Free energy of the spin-½ transverse-field Ising antiferromagnet on the hyperkagome lattice at T = 3

The infinite hyperkagome lattice has sites A to F in each cell (x,y,z). The bonds are A–B(1,0,0), A–C, A–D, A–F(0,0,−1), B–C, B–E, B–F(−1,0,−1), C–D, C–E, D–E(0,−1,0), D–F, E–F(0,1,0) and their translates, where a bare letter means cell 0. Each site has Pauli matrices X, Y, Z, and H is the sum of XᵢXⱼ over bonds and −Zᵢ over sites. Bound f = −T ln tr e^(−H/T) per site.

Bounds are rounded outwards (lower ones down, upper ones up). Gaps and their scale Δ come from the printed numbers, and Δ is rounded up.

Cover the lattice with copies of a tile of N sites. The product of their Gibbs states gives Nf ≤ −T ln tr e^(−H_tile/T) + ⟨cut bonds⟩ (Gibbs–Bogoliubov). For a lower bound, put bonds related by H's symmetries in one class, and divide each coupling in the tile by the share of its class that the tiles keep. H is then the mean of that tiling's symmetric images, and as f is concave in H, Nf is at least the scaled tile's free energy.

The tile 1 = A, 2 = B, 3 = C, 4 = D, 5 = E, 6 = F has the trace e^(2.40) + e^(2.09) + e^(1.98) + e^(1.91) + e^(1.60) + … ≈ 119.3, and the cut bonds average zero, so f ≤ −2.3908. Scaling 1–3, 2–3, 1–4, 3–4, 2–5, 3–5, 4–6 by 12/7 makes the trace e^(2.94) + e^(2.73) + e^(2.56) + e^(2.48) + e^(2.29) + … ≈ 187.6, so f ≥ −2.6172.

Now order the sites by z, then y, then x, then letter. Give each a shield, a few earlier sites, and let h be its bonds to earlier sites plus its field. By strong subadditivity, f is at least the mean over sites of ⟨h⟩ − T[S(site and shield) − S(shield)]. Each term alone is at least −T ln λmax(R), where R is e^(−h/T) traced over the site.
A has the earlier neighbour F(0,0,−1), and R = 2.226. Its shield then grows by E(0,−1,0), A(−1,0,0), F(−1,0,−1).
B has the earlier neighbours A(−1,0,0), F(−1,0,−1), and R has eigenvalues 2.112 (×2), 2.582 (×2). Its shield then grows by A, E(0,−1,0).
C has the earlier neighbours B, A, and R has eigenvalues 2.112 (×2), 2.582 (×2). Its shield then grows by E(0,−1,0), F(0,1,−1).
D has the earlier neighbours C, A, E(0,−1,0), and R has eigenvalues 2.226 (×6), 3.218 (×2). Its shield then grows by F(−1,0,0).
E has the earlier neighbours C, B, and R has eigenvalues 2.112 (×2), 2.582 (×2). Its shield then grows by F(0,1,−1), F(−1,1,−1).
F has the earlier neighbours D, E(0,−1,0), and R has eigenvalues 2.112 (×2), 2.582 (×2). Its shield then grows by F(−1,0,0), F(−1,−1,0).
So −(1/2) ln(2.226 × 2.582 × 2.582 × 3.218 × 2.582 × 2.582) gives f ≥ −2.89. The Markov entropy decomposition instead minimizes that mean over density matrices that agree wherever their images under H's symmetries overlap, with shields grown to k sites. Its gap to the best tiling's f ≤ −2.3908 is given relative to Δ = 0.410, the most that the best lower bound lets f lie below −T ln 2.
k | unknown averages | f ≥ | gap/Δ | time
1 | 51 | −2.5132 | 30% | 0.3 s
2 | 61 | −2.5130 | 30% | 0.2 s
3 | 278 | −2.4921 | 25% | 0.7 s
4 | 1280 | −2.4892 | 24% | 9 s

These are some uncertified averages in the density matrices that attain those bounds, with a dash where none of them holds the sites.
average | k = 1 | k = 2 | k = 4
⟨XX⟩ on A, B(1,0,0) | −0.229 | −0.229 | −0.216
⟨Z⟩ on A | 0.289 | 0.289 | 0.293
⟨XX⟩ on A, E(0,−1,0) | −0.199 | −0.184 | 0.047
⟨XX⟩ on F(0,0,−1), E(0,−1,0) | – | 0.769 | −0.039
⟨XX⟩ on B, A | 0.900 | 0.887 | 0.071

With translations as the only lattice symmetry, k = 2 gives −2.5286. For comparison, the high-temperature series −T ln 2 − (3/2)T⁻¹ + (2/3)T⁻² + (11/12)T⁻³ is no bound. It is set beside the bounds on f here.
T | k = 2 ≥ | tiles ≤ | series
12 | −8.452 | −8.405 | −8.438
6 | −4.409 | −4.328 | −4.386
3 | −2.513 | −2.390 | −2.471
3/2 | −1.711 | −1.559 | −1.472
3/4 | −1.429 | −1.274 | 0.838